Density-matrix bounds for cyclic CH₄P₂ as its C–P bonds stretch, (6e, 6o)

The model geometry is C2, with these bond lengths in Å: each C–P 1.86; P1–P2 2.21; C–H1, C–H2 1.09; P1–H3, P2–H4 1.43. Angles: H1–C–P1 115°, H2–C–P1 118°, H3–P1–C 96°. Dihedrals: P2–C–P1–H3 90°, H1–C–P1–P2 about 113°, H2–C–P1–P2 about −110°. From there C–P1 and C–P2 are set to r = 1.7, 1.86, 2, 2.2, 2.4, 2.6 and 2.9 Å, with the other exactly given coordinates fixed. At each point H is the Coulomb Hamiltonian of 6 electrons in the 6 natural orbitals of a ¹A CASSCF/cc-pVDZ solution, with 17 inner orbitals (9 a, 8 b) kept full. This finite model is defined by its integrals in double precision, and its lower bounds say nothing about the continuum.

Orbitals at 1.86 Å (C2 labels; main atomic weights):
1 (a): σ(C–P); P 3p 49%, C 2p 33%
2 (b): σ(C–P); C 2p 54%, P 3p 44%
3 (a): σ(P1–P2); P 3p 94%
4 (b): σ*(P1–P2); P 3p 81%, C 2p 18%
5 (a): σ*(C–P); P 3p 45%, C 2p 26%
6 (b): σ*(C–P, P–P); P 3p 56%, C 2p 23%

E(r) is H's lowest singlet eigenvalue, in millihartree (mEh) from −721.648 hartree. The correlation energy will mean its depth below the restricted Hartree–Fock solution of H that is reached from Φ, the closed-shell determinant of these orbitals with most weight in that state. How do the lower bounds hold up along this path, and do MP2 or coupled cluster fall below them?

Energy bounds are rounded outwards (lower ones down, upper ones up), and MP2, CCSD and CCSD(T) energies towards E. The bounds' gaps, and the percentages that follow, come from the printed numbers.

⟨H⟩ is linear in the one- and two-electron density matrices (the moments), so its minimum under conditions that every state obeys is a lower bound, here certified in interval arithmetic. The minimizing moments are called the optimum. With annihilators a, occupations n = a†a and their total N, ⟨B†B⟩ ≥ 0 for any linear combination B of monomials aa (D), a†a† (Q) or a†a (G). For aaa (T1) or a†aa (T2), the three-electron terms cancel in ⟨B†B + BB†⟩ ≥ 0. The moments are spin-invariant, and obey the sum rules ⟨X(N − 6)⟩ = ⟨XS_z⟩ = 0 for X = 1 or a†a.

Full CI gives the trial state Ψ (¹A), which is numerically exact, so the gaps below are the lower bounds' own slack.
r | natural occupations | weight of Φ | correlation energy | E ≤
1.7 Å | 1.98 1.98 1.95 0.05 0.02 0.02 | 0.96 | 51.1 | −26.173
1.86 Å | 1.97 1.97 1.96 0.05 0.03 0.02 | 0.95 | 57.9 | −58.380
2 Å | 1.97 1.96 1.95 0.06 0.04 0.03 | 0.94 | 65.8 | −53.819
2.2 Å | 1.97 1.94 1.92 0.08 0.06 0.03 | 0.91 | 80.0 | −24.221
2.4 Å | 1.97 1.90 1.86 0.13 0.10 0.03 | 0.87 | 97.3 | 13.799
2.6 Å | 1.97 1.85 1.78 0.21 0.16 0.03 | 0.81 | 118 | 49.882
2.9 Å | 1.97 1.72 1.58 0.37 0.33 0.03 | 0.67 | 149 | 90.672

Lower bounds, with each gap as a share of the correlation energy:
r | DQ | DQG | DQG+T1 | DQG+T1+T2
1.7 Å | −165.4 (272%) | −29.45 (6.4%) | −26.970 (1.6%) | −26.300 (0.25%)
1.86 Å | −228.8 (294%) | −62.34 (6.8%) | −59.426 (1.8%) | −58.601 (0.38%)
2 Å | −252.7 (302%) | −58.58 (7.2%) | −55.249 (2.2%) | −54.170 (0.53%)
2.2 Å | −294 (337%) | −30.48 (7.8%) | −26.53 (2.9%) | −24.845 (0.78%)
2.4 Å | −376 (401%) | 5.70 (8.3%) | 10.30 (3.6%) | 12.810 (1.0%)
2.6 Å | −421 (399%) | 39.89 (8.5%) | 45.15 (4.0%) | 48.553 (1.1%)
2.9 Å | −453 (365%) | 79.76 (7.3%) | 86.02 (3.1%) | 89.131 (1.0%)
mean seconds | 0.08 | 0.2 | 0.3 | 1.1

Next is the DQG optimum, uncertified. An eigenvalue is the least value of a condition's mean square over B with coefficients of norm 1 (– if above −10⁻⁵).
r | DQG gap | largest difference from Ψ's occupations | T1 eigenvalue | T2 eigenvalue | gap closed by T1
1.7 Å | 3.277 | 0.0037 | −0.0037 | −0.0061 | 76%
1.86 Å | 3.96 | 0.0051 | −0.0049 | −0.0079 | 74%
2 Å | 4.761 | 0.0068 | −0.0062 | −0.0096 | 70%
2.2 Å | 6.259 | 0.011 | −0.0086 | −0.014 | 63%
2.4 Å | 8.099 | 0.016 | −0.012 | −0.018 | 57%
2.6 Å | 9.992 | 0.019 | −0.016 | −0.027 | 53%
2.9 Å | 10.912 | 0.014 | −0.029 | −0.045 | 57%

At 1.86 Å, Ψ has the leading weights |222000⟩ 0.949, |220200⟩ 0.013, |112011⟩ 0.0052 (digits are occupations of that point's natural orbitals, in order). The DQG optimum violates T1, for example on orbitals 1 [σ(C–P)], 5 [σ*(C–P)] and 6 [σ*(C–P, P–P)]. Take B₁ = a₆↓a₆↑a₁↑ and B₂ = a₅↓a₅↑a₁↑ (braces are anticommutators).
rounded mean of | Ψ | DQG
{B₁†, B₁} = n₁↑n₆↑n₆↓ + (1−n₁↑)(1−n₆↑)(1−n₆↓) = 1 − n₁↑ − n₆↑ − n₆↓ + n₁↑n₆↑ + n₁↑n₆↓ + n₆↑n₆↓ | 0.0112 | 0.0107
{B₂†, B₂} = n₁↑n₅↑n₅↓ + (1−n₁↑)(1−n₅↑)(1−n₅↓) | 0.0030 | 0.0004
{B₁†, B₂} = [n₁↑ + (1−n₁↑)]a†₆↑a†₆↓a₅↓a₅↑ = a†₆↑a†₆↓a₅↓a₅↑ | 0.0028 | 0.0050
In the last column the cross term's size exceeds the Cauchy–Schwarz limit √(0.0107×0.0004) = 0.0021. For B = B₁ − 2B₂, ⟨B†B + BB†⟩ = 0.0107 + 4×0.0004 − 4×0.0050 = −0.0077, against 0.0120 in Ψ. Alone, this 2×2 block gives E ≥ −62.30, closing 1.0% of the gap.

That optimum also violates T2, for example on orbitals 1 [σ(C–P)], 3 [σ(P1–P2)] and 5 [σ*(C–P)]. Take B₁ = a†₃↓a₅↓a₁↑ and B₂ = a†₃↑a₅↑a₁↑.
rounded mean of | Ψ | DQG
{B₁†, B₁} = n₁↑(1−n₃↓)n₅↓ + (1−n₁↑)n₃↓(1−n₅↓) = n₃↓ − n₁↑n₃↓ + n₁↑n₅↓ − n₃↓n₅↓ | 0.0065 | 0.0027
{B₂†, B₂} = n₁↑(1−n₃↑)n₅↑ + (1−n₁↑)n₃↑(1−n₅↑) | 0.0035 | 0.0004
{B₁†, B₂} = −[n₁↑ + (1−n₁↑)]a†₃↑a†₅↓a₅↑a₃↓ = −a†₃↑a†₅↓a₅↑a₃↓ | −0.0005 | −0.0027
In the last column the cross term's size exceeds the Cauchy–Schwarz limit √(0.0027×0.0004) = 0.0010. For B = B₁ + B₂, ⟨B†B + BB†⟩ = 0.0027 + 0.0004 − 2×0.0027 = −0.0023, against 0.0090 in Ψ. Alone, this 2×2 block gains next to nothing.

At 2.9 Å, where the DQG gap is largest in mEh, Ψ has the leading weights |222000⟩ 0.674, |211110⟩ 0.106, |220200⟩ 0.093. The DQG optimum violates T1, for example on orbitals 2, 3 [σ(C–P)] and 5 [σ*(C–P)]. Take B₁ = a₃↓a₃↑a₂↑ and B₂ = a₅↓a₅↑a₂↑.
rounded mean of | Ψ | DQG
{B₁†, B₁} = n₂↑n₃↑n₃↓ + (1−n₂↑)(1−n₃↑)(1−n₃↓) = 1 − n₂↑ − n₃↑ − n₃↓ + n₂↑n₃↑ + n₂↑n₃↓ + n₃↑n₃↓ | 0.713 | 0.714
{B₂†, B₂} = n₂↑n₅↑n₅↓ + (1−n₂↑)(1−n₅↑)(1−n₅↓) | 0.032 | −0.006
{B₁†, B₂} = [n₂↑ + (1−n₂↑)]a†₃↑a†₃↓a₅↓a₅↑ = a†₃↑a†₃↓a₅↓a₅↑ | −0.146 | −0.102
The last column's −0.006 for B₂ is already impossible, and the cross term makes it worse. For B = B₁ + 5B₂, ⟨B†B + BB†⟩ = 0.714 − 25×0.006 − 10×0.102 = −0.456, against 0.053 in Ψ. Alone, this 2×2 block gives E ≥ 80.29, closing 4.9% of the gap.

That optimum also violates T2, for example on orbitals 2, 3 [σ(C–P)] and 5 [σ*(C–P)]. Take B₁ = a†₅↓a₃↑a₂↑ and B₂ = a†₃↓a₅↑a₂↑.
rounded mean of | Ψ | DQG
{B₁†, B₁} = n₂↑n₃↑(1−n₅↓) + (1−n₂↑)(1−n₃↑)n₅↓ = n₅↓ + n₂↑n₃↑ − n₂↑n₅↓ − n₃↑n₅↓ | 0.714 | 0.712
{B₂†, B₂} = n₂↑(1−n₃↓)n₅↑ + (1−n₂↑)n₃↓(1−n₅↑) | 0.032 | −0.005
{B₁†, B₂} = −[n₂↑ + (1−n₂↑)]a†₃↑a†₃↓a₅↓a₅↑ = −a†₃↑a†₃↓a₅↓a₅↑ | 0.146 | 0.102
The last column's −0.005 for B₂ is already impossible, and the cross term makes it worse. For B = B₁ − 5B₂, ⟨B†B + BB†⟩ = 0.712 − 25×0.005 − 10×0.102 = −0.433, against 0.054 in Ψ. Alone, this 2×2 block gives E ≥ 80.21, closing 4.1% of the gap.

MP2, CCSD (iterated from the CISD amplitudes) and CCSD(T) are floating-point values for the same H, on the restricted Hartree–Fock solution that Φ relaxes to.
r | HOMO–LUMO gap (hartree) | MP2 | CCSD | CCSD(T)
1.7 Å | 0.52 | −12.3 | −25.95 | −26.081
1.86 Å | 0.54 | −42.5 | −58.07 | −58.229
2 Å | 0.56 | −35.6 | −53.39 | −53.58
2.2 Å | 0.51 | −2.0 | −23.48 | −23.72
2.4 Å | 0.44 | 41.0 | 15.13 | 14.77
2.6 Å | 0.37 | 84.6 | 52.2 | 51.36
2.9 Å | 0.31 | 160.8 | 97.1 | 90.796
All the values shown lie above the upper bounds, and so above E.

One point's lower bound and another's upper bound enclose E(2.9 Å) − E(1.86 Å), which the trial energies put at 149.052.
conditions | at least | at most | width over that
DQG | 79.76 − (−58.380) = 138.14 | 90.672 − (−62.34) = 153.012 | 10%
DQG+T1 | 86.02 − (−58.380) = 144.4 | 90.672 − (−59.426) = 150.098 | 3.8%
DQG+T1+T2 | 89.131 − (−58.380) = 147.511 | 90.672 − (−58.601) = 149.273 | 1.2%
DQG+T1 proves that 1.86 Å is the lowest of these points in this orbital space, whereas DQG cannot rule out 2 Å.